Two-dimensional H in a harmonic wire, odd in x: finding a lower bound with a short, complete proof

An electron moves in the xz plane at distance r from a charge 1 fixed at the origin, and at distance ρ from the z axis. A harmonic trap centred on the origin has frequency 0 along z and 0.6 across. E is the lowest level that is odd in x. In atomic units
  H = −∇²/2 + V, with V = 9ρ²/50 − 1/r.
A large variational calculation gives a computed E, which guides the searches but is not used in the proofs. The task is to prove a lower bound without a basis set, and to find an upper bound.

The configurations are 0 ≤ ρ ≤ r. The lowest state is unique and has no nodes beyond those that its symmetry forces, so it is χ times a function of r and ρ², where χ = x. As ∇²χ = 0, ∇²(χf) = χΔf, where Δf = ∇²f + 2∇χ·∇f/χ. Then, off the axis,
  |∇r|² = 1, |∇ρ|² = 1, ∇r·∇ρ = ρ/r, Δr = 3/r, Δρ = 2/ρ.

The local energy of φ = χ exp(−S) is
  W = Hφ/φ = V + ΔS/2 − |∇S|²/2.
For any state ψ of this form, integration by parts gives ⟨ψ|H − W|ψ⟩ = ∫|∇ψ − ψ∇φ/φ|²/2 ≥ 0, so E ≥ inf W (Barta's inequality). Here S must be finite inside the region. It may have cusps, but no kink across a line, which would add a delta function to W. To be checked by hand, the proof must be short, so allow at most 15 terms in the numerator of W minus a constant, as one fraction in r and ρ. Limits are for ε → 0⁺. Proved bounds are rounded outwards, the window comes from the printed bounds, and its percentage is rounded up.

A beam search adds simple terms to S one at a time, within that limit, with constants sized from the variational calculation. At each step it keeps up to three forms of S, judged by their gap to the computed E and the length of the numerator, and in all it tries about 50. The steps below retrace the winning form, and show in hindsight that all but the last fall short of the final bound. Each new term is compared with others that are picked afterwards, from those that do clearly worse, or from the best few of those that are too long for the search.

Start with S = αr, for which
  W = (3α − 2)/(2r) − α²/2 + 9ρ²/50.
A search over simple configurations finds a few that bound inf W from above.
  At r = ε, ρ = ε (at the origin, perpendicular to the axis), εW tends to C₁ = 3α/2 − 1, which must not be negative.
  At r = 1/ε, ρ = 0 (far away, along the axis), W tends to W₁ = −α²/2.
So inf W ≤ W₁ + C₁/2 = −α²/2 + 3α/4 − 1/2 = −7/32 − (4α − 3)²/32. Whatever the coefficients, that is at most −0.21.

Some candidates for a term βf, with all the coefficients optimized (computed):
  f | terms in the numerator | best β | inf W
  ρ²/(3 + ρ²) | 11 | 0.60 | 0.06
  ρ²/r | 6 | 0.23 | −0.20
  ρ²/(r(3 + r)) | 17 | no gain (meaning under about 1% of what is left to gain)
  ρ⁴/(5 + r²) | 27 | no gain
  ρ² | 4 | 0.20 | 0.20
Another candidate within the limit, rρ²/(1 + r), does better at this step. But the winning form has f = ρ², for which Δf = 6, so that S = αr + βρ² and
  W = (3α − 2)/(2r) + 3β − α²/2 − 2αβρ²/r + (9 − 100β²)ρ²/50.
A search over simple configurations finds a few that bound inf W from above.
  At r = 1.5, ρ = 1.5 (perpendicular to the axis), W is W₁ = −α²/2 − 3αβ − 9β²/2 + α + 3β − 157/600.
  At r = 1, ρ = 1 (perpendicular to the axis), W is W₂ = −α²/2 − 2αβ − 2β² + 3α/2 + 3β − 41/50.
  At r = 1, ρ = 0 (along the axis), W is W₃ = −α²/2 + 3α/2 + 3β − 1.
So inf W ≤ 5W₁/8 + W₂/4 + W₃/8 = −α²/2 − 19αβ/8 − 53β²/16 + 19α/16 + 3β − 2369/4800 = 359/1575 − (16α + 38β − 19)²/512 − (126β − 23)²/32256. Whatever the coefficients, that is at most 0.228.

Some candidates for a term γf, with all the coefficients optimized (computed):
  f | terms in the numerator | best γ | inf W
  ρ⁴/r³ | 11 | −0.032 | 0.235
  ρ²/(5 + r²) | 23 | −0.48 | 0.271
  ρ²/(3 + r) | 15 | −0.60 | 0.270
  ρ²/(3 + r)² | 20 | −1.3 | 0.263
The winning form has f = ρ²/(3 + r), for which Δf = 6/(3 + r) − 7ρ²/(r(3 + r)²) + 2ρ²/(3 + r)³, so that S = αr + βρ² + γρ²/(3 + r).
The optimum has α ≈ 0.733, β ≈ 0.296 and γ ≈ −0.595. To leave room to round the coefficients, aim for E ≥ 0.267. No short proof of that is found, nor of E ≥ 0.26, so settle for E ≥ 0.25.

Round the coefficients to fractions one at a time, optimizing the rest again. Repeat with larger denominators, and keep the shortest proof found. With S = 4r/5 + 17ρ²/60 − 3ρ²/(5(3 + r)),
  ∂S/∂r = 4/5 + 3ρ²/(5(3 + r)²) = (36 + 24r + 4r² + 3ρ²)/(5(3 + r)²)
  ∂S/∂ρ = 17ρ/30 − 6ρ/(5(3 + r)) = ρ(15 + 17r)/(30(3 + r))
  ΔS = 12/(5r) + 17/10 − 18/(5(3 + r)) + 21ρ²/(5r(3 + r)²) − 6ρ²/(5(3 + r)³)
Multiply W − 0.25 by D = 1800r(3 + r)⁴, which is positive, one part at a time:
  D(V − 0.25) = −145800 − 230850r − 145800r² − 45900r³ + 26244rρ² − 7200r⁴ + 34992r²ρ² − 450r⁵ + 17496r³ρ² + 3888r⁴ρ² + 324r⁵ρ²
  DΔS/2 = 174960 + 269730r + 194400r² + 34020ρ² + 79380r³ + 19440rρ² + 17280r⁴ + 2700r²ρ² + 1530r⁵
  D|∇S|²/2 = 36r(36 + 24r + 4r² + 3ρ²)² + 12ρ²(15 + 17r)(3 + r)(36 + 24r + 4r² + 3ρ²) + rρ²(15 + 17r)²(3 + r)²
    = 46656r + 62208r² + 19440ρ² + 31104r³ + 51273rρ² + 6912r⁴ + 39636r²ρ² + 1620ρ⁴ + 576r⁵ + 14814r³ρ² + 2700rρ⁴ + 3060r⁴ρ² + 612r²ρ⁴ + 289r⁵ρ²
  N = D(W − 0.25) = 29160 − 7776r − 13608r² + 14580ρ² + 2376r³ − 5589rρ² + 3168r⁴ − 1944r²ρ² − 1620ρ⁴ + 504r⁵ + 2682r³ρ² − 2700rρ⁴ + 828r⁴ρ² − 612r²ρ⁴ + 35r⁵ρ²
W is lowest near r = 1.9, ρ = 1.9, so try simple squares, including some that are small there, along with factors that can't be negative in any configuration, and choose among them by linear programming:
  N = 1800(3 − r²)² + (2 − r)²(3069 + 1650ρ² + 346rρ² + 34rρ⁴) + 88ρ²(7 − 2r²)² + 500r(3 − 2r)² + (373r + 1366r² + 1620ρ² + 500r³ + 2836rρ² + 476r²ρ² + 34r³ρ²)(r² − ρ²) + 684 + 123r² + 3668ρ² + 3r³ + 2r⁴ + 4r⁵ + r⁵ρ²
In the final forms, every term is a product of squares and of factors that are nonnegative in the allowed ranges, so W ≥ 0.25 everywhere, and E ≥ 0.25.

For an upper bound, try ψ = χP exp(−S), with S = αr and P a polynomial. With the parameters optimized (computed), a constant polynomial gives 0.3777. Add up to three more terms, one at a time, for as long as each closes at least 5% of the gap to the computed E and leaves the working short.
For the first of them, eight candidates are tried. The best, and a few of those that do clearly worse, would give:
  r³: 0.3529
  r²: 0.3257
  ρ⁴: 0.3576
Keep r².
The other seven are tried for the next term, and are listed in the same way:
  r³: 0.3242
  rρ²: 0.3008
  ρ⁴: 0.3092
Keep rρ².
The other six are tried for the next term, and are listed in the same way:
  ρ²: 0.3008
  r³: 0.3008
  ρ⁴: 0.2997
  r: 0.2998
  r² − ρ²: 0.3008
Keep ρ⁴.

Take S = 9r/5 and P = 24 + 33r² − 12rρ² + ρ⁴. By the variational principle E ≤ ⟨WP² + |∇P|²/2⟩/⟨P²⟩, where ⟨X⟩ is the mean of X with weight |χ|² exp(−2S). Here
  W = V + ΔS/2 − |∇S|²/2 = 17/(10r) − 81/50 + 9ρ²/50
  P² = 576 + 1584r² − 576rρ² + 1089r⁴ + 48ρ⁴ − 792r³ρ² + 210r²ρ⁴ − 24rρ⁶ + ρ⁸
  |∇P|²/2 = 2178r² − 2376rρ² + 288r²ρ² + 624ρ⁴ − 96rρ⁴ − 48ρ⁶/r + 8ρ⁶
Averaged over directions with weight |χ|², ρ² → 3r²/4, ρ⁴ → 5r⁴/8, ρ⁶ → 35r⁶/64, ρ⁸ → 63r⁸/128 and ρ¹⁰ → 231r¹⁰/512. The radial integral has the weight r³, with r from 0 to ∞. Every integrand is then a polynomial times an exponential, and ∫rⁿ exp(−kr) = n!/kⁿ⁺¹.
With the exact means, ⟨P²⟩ ≈ 3653.9 and ⟨WP² + |∇P|²/2⟩ ≈ 1095.6, which proves E ≤ 0.2999.

Together, 0.25 ≤ E ≤ 0.2999, a window of 0.0499. The continuum for this symmetry starts at 0.9, so the state is bound, and the window is at most 8.4% of its binding energy.